Ground-state positivity for the Ising model in a tilted field on a triangle with a tail

Each site has a spin ½ with Pauli matrices X, Y, Z, and a string is a product of these. Without a trial state, bound ⟨O⟩ from below in every ground state, for
  (a) H = −2Z₁Z₂ − Z₁Z₃ − Z₂Z₃ − 2Z₃Z₄ − 4X₁ − 4X₂ − 4X₃ − 4X₄ − 2Z₁ − 2Z₂ − Z₃ − Z₄
    O = X₁
  (b) H = −Z₁Z₂ − Z₁Z₃ − Z₂Z₃ − Z₃Z₄ − 2X₁ − 2X₂ − 2X₃ − 5X₄ − 2Z₁ − 2Z₂ − Z₃ − Z₄
    O = X₁
  (c) H = −2Z₁Z₂ − 2Z₁Z₃ − 2Z₂Z₃ − 2Z₃Z₄ − X₁ − X₂ − 2X₃ − X₄ − Z₁ − Z₂ − 2Z₃ − Z₄
    O = X₄

Lower bounds are rounded down. Percentages come from the rounded numbers as printed.

(a) No operator A can lower a ground state's energy E₀, so ⟨A†[H, A]⟩ = ⟨A†(H − E₀)A⟩ ≥ 0. Write Re for the Hermitian part. Squares have nonnegative means in any state. A commutator with H has mean 0 in any eigenstate. Take
  A₁ = 5Z₁ − 3iY₁
    [H, A₁] = 12X₁Z₂ + 6X₁Z₃ + 40iY₁ − 24Z₁ + 12X₁
    Re(A₁†[H, A₁]) = −240 + 36Z₁Z₂ + 18Z₁Z₃ + 272X₁ + 36Z₁
  A₂ = 2 − 2Z₁Z₂ − Z₁Z₃ + iY₁
    A₂†A₂ = 10 − 8Z₁Z₂ − 4Z₁Z₃ + 4Z₂Z₃ − 4X₁Z₂ − 2X₁Z₃
  i[H, Y₁]/2 = −2X₁Z₂ − X₁Z₃ + 4Z₁ − 2X₁, whose mean is 0
Let W = Re(A₁†[H, A₁]) + 4A₂†A₂ − 8(i[H, Y₁]/2), and compare it with O term by term:
operator | coefficient in W | in 288·O
X₁ | 272 − 8·(−2) = 288 | 288
Z₁Z₂ | 36 + 4·(−8) = 4 | 0
Z₁Z₃ | 18 + 4·(−4) = 2 | 0
Z₁ | 36 − 8·4 = 4 | 0
Z₂Z₃ | 4·4 = 16 | 0
X₁Z₂ | 4·(−4) − 8·(−2) = 0 | 0
X₁Z₃ | 4·(−2) − 8·(−1) = 0 | 0
1 | −240 + 4·10 = −200 | 0
So 288·O = W + 200 − 4Z₁Z₂ − 2Z₁Z₃ − 4Z₁ − 16Z₂Z₃. As ⟨W⟩ ≥ 0 and no string's mean exceeds 1 in size, ⟨O⟩ ≥ (200 − 4 − 2 − 4 − 16)/288 = 29/48 ≥ 0.6041.

Numerically (uncertified) the mean is 0.723, of which the bound proves 84%.

(b) Take
  A₁ = Y₁ + 2iZ₁
    [H, A₁] = 2iX₁Z₂ + 2iX₁Z₃ − 4iZ₁ − 8Y₁ + 4iX₁
    Re(A₁†[H, A₁]) = −16 + 2Z₁Z₂ + 2Z₁Z₃ + 20X₁ + 4Z₁
Let W = Re(A₁†[H, A₁]):
operator | in W | in 20·O
X₁ | 20 | 20
Z₁Z₂ | 2 | 0
Z₁Z₃ | 2 | 0
Z₁ | 4 | 0
1 | −16 | 0
So 20·O = W + 16 − 2Z₁Z₂ − 2Z₁Z₃ − 4Z₁. Thus ⟨O⟩ ≥ (16 − 2 − 2 − 4)/20 = 2/5 = 0.4.

Numerically the mean is 0.483, of which the bound proves 83%.

(c) Take
  A₁ = 3Z₄ − iY₄
    [H, A₁] = 4Z₃X₄ + 6iY₄ − 2Z₄ + 2X₄
    Re(A₁†[H, A₁]) = −12 + 4Z₃Z₄ + 20X₄ + 2Z₄
  A₂ = 3 − 2Z₃Z₄ − Z₄ + iY₄
    A₂†A₂ = 15 − 12Z₃Z₄ − 6Z₄ + 4Z₃ − 4Z₃X₄ − 2X₄
  i[H, Y₄]/2 = −2Z₃X₄ + Z₄ − X₄, whose mean is 0
Let W = 4Re(A₁†[H, A₁]) + A₂†A₂ − 2(i[H, Y₄]/2):
operator | in W | in 80·O
X₄ | 4·20 − 2 − 2·(−1) = 80 | 80
Z₃Z₄ | 4·4 − 12 = 4 | 0
Z₄ | 4·2 − 6 − 2 = 0 | 0
Z₃ | 4 | 0
Z₃X₄ | −4 − 2·(−2) = 0 | 0
1 | 4·(−12) + 15 = −33 | 0
So 80·O = W + 33 − 4Z₃Z₄ − 4Z₃. Thus ⟨O⟩ ≥ (33 − 4 − 4)/80 = 5/16 = 0.3125.

Numerically the mean is 0.326, of which the bound proves 96%.